Ising model on the AlB₂-type lattice, with J₁, J₂ and h

The infinite AlB₂-type lattice consists of the integer points (x, y, z) with z even and x − y divisible by 3 (type A), or z odd and x − y not divisible by 3 (type B), with metric R² = 2x² + 2xy + 2y² + z². Each site has a spin σ = ±1, and H = Σ J σᵢσⱼ − Σ h σᵢ, counting each pair once, with couplings labelled by symmetry class.

class | R² | example | pairs per site
1 | 2 | (1,0,1) to (0,1,1), B–B | 1
2 | 3 | (0,0,0) to (1,0,1), A–B | 4

Bound the ground-state energy per site, E₀, for (J₁, J₂, h) = (1, 1, 1), (3, −2, 1) and (5, 1, 1).

With spatial averages M = ⟨σ⟩ and C = ⟨σᵢσⱼ⟩, the energy per site is E = J₁C₁ + 4J₂C₂ − (1/3)hM_A − (2/3)hM_B. An inequality that holds in every state of a small cluster can be averaged over all the cluster's symmetry images. That makes it a linear constraint on these moments in any configuration, periodic or not. Below, a, b, c, … are the values on a cluster's sites, in order, and brackets give the classes of their pairs. Each step adds a constraint that the last optimum violates, and minimizes E again. The steps were picked from a wider search, with the final certificate known.

For (1, 1, 1), E = −(1/3)M_A − (2/3)M_B + C₁ + 4C₂. Term by term, E ≥ −6 at the moments (M_A, M_B, C₁, C₂) = (1, 1, −1, −1).
On the pair a (0,0,0), b (1,0,1) [types AB; in class 2], L₁ = ⟨(1−a)(1−b)⟩ = 1 − M_A − M_B + C₂ ≥ 0. It was −2 at the last optimum; now linear programming gives E ≥ −16/3 at (−1, 1, −1, −1).
On (1,0,1), (0,1,1) [types BB; in class 1], L₂ = ⟨(1−a)(1−b)⟩ = 1 − 2M_B + C₁ ≥ 0. It was −2; now E ≥ −5 at (0, 0, −1, −1).
On the triangle a (0,0,0), b (1,0,1), c (0,1,1) [types ABB; bc in class 1; ab, ac in 2], ⟨(a+b+c)²⟩ = 3 + 2C₁ + 4C₂ ≥ 1, as the sum is odd, so L₃ = 1 + C₁ + 2C₂ ≥ 0. It was −2; now E ≥ −10/3 at (−1, 1, 1, −1).
The certificate is E + 10/3 = (1/3)L₁ + (1/6)L₂ + (5/6)L₃ + 2(1 + C₂), in which no term is negative. From above, a search of periodic cells suggests σ = −1 on type A and σ = +1 on type B. Per cell 0 of 3 and 12 of 12 pairs are antiparallel, which matches the optimum, so E₀ = −10/3.
Relative to the ordering energy (a uniformly random configuration’s energy minus this one’s), 10/3, the gap went 80%, 60%, 50%, 0, and dropping one constraint reopens it to 20% (L₁) or 50% (L₃). Dropping just L₂ costs nothing. For general couplings the multipliers are h/3 on L₁, h/6 on L₂, (6J₁ − h)/6 on L₃ and 4J₂ − 2J₁ on (1 + C₂). Varying h alone, the proof holds for 0 ≤ h ≤ 6.

For (3, −2, 1), E = −(1/3)M_A − (2/3)M_B + 3C₁ − 8C₂. With L₁ to L₃, E ≥ −34/3 at (1, 0, −1, 1).
On the sites of L₁, L₄ = ⟨(1−a)(1+b)⟩ = 1 − M_A + M_B − C₂ ≥ 0. It was −1; now E ≥ −11 at (0, 0, −1, 1).
On the sites of L₃, (b+c−a)² ≥ 1 gives L₅ = 1 + C₁ − 2C₂ ≥ 0. It was −2; now E ≥ −6 at (1, 1, 1, 1).
The certificate is E + 6 = (1/3)L₂ + (8/3)L₅ + (1/3)(1 − M_A) + (8/3)(1 − C₂). Take σ = +1 everywhere. Per cell 0 of 3 and 0 of 12 pairs are antiparallel, which matches the optimum, so E₀ = −6.
Relative to the ordering energy, 6, the gap went 89%, 83%, 0, and dropping one constraint reopens it to 83% (L₅). Dropping just L₂ costs nothing. As C₁ = 1 + L₅ − 2(1 − C₂), and C₁ ≤ 1 always, any configuration within ε of E₀ has 1 − (3/4)ε ≤ C₁ ≤ 1.

For (5, 1, 1), E = −(1/3)M_A − (2/3)M_B + 5C₁ + 4C₂. With L₁ to L₅, E ≥ −16/3 at (1, 0, −1, 0).
The certificate is E + 16/3 = (1/3)L₁ + (1/6)L₂ + (11/6)L₃ + 3(1 + C₁). Take σ = −1 only where x − y ≡ 1 mod 3 (3-site cell). Per cell 3 of 3 and 6 of 12 pairs are antiparallel, which matches the optimum, so E₀ = −16/3.
Relative to the ordering energy, 16/3, dropping one constraint reopens the gap to 6.3% (L₂) or 69% (L₃). Dropping just L₁ costs nothing. For general couplings the multipliers are h/3 on L₁, h/6 on L₂, (12J₂ − h)/6 on L₃ and J₁ − 2J₂ on (1 + C₁). Varying J₂ alone, the proof holds for 1/12 ≤ J₂ ≤ 5/2. Above 5/2 the structure is beaten by σ = −1 on type A and σ = +1 on type B, with moments (−1, 1, 1, −1).

The searches whose results were kept took 0.7 s.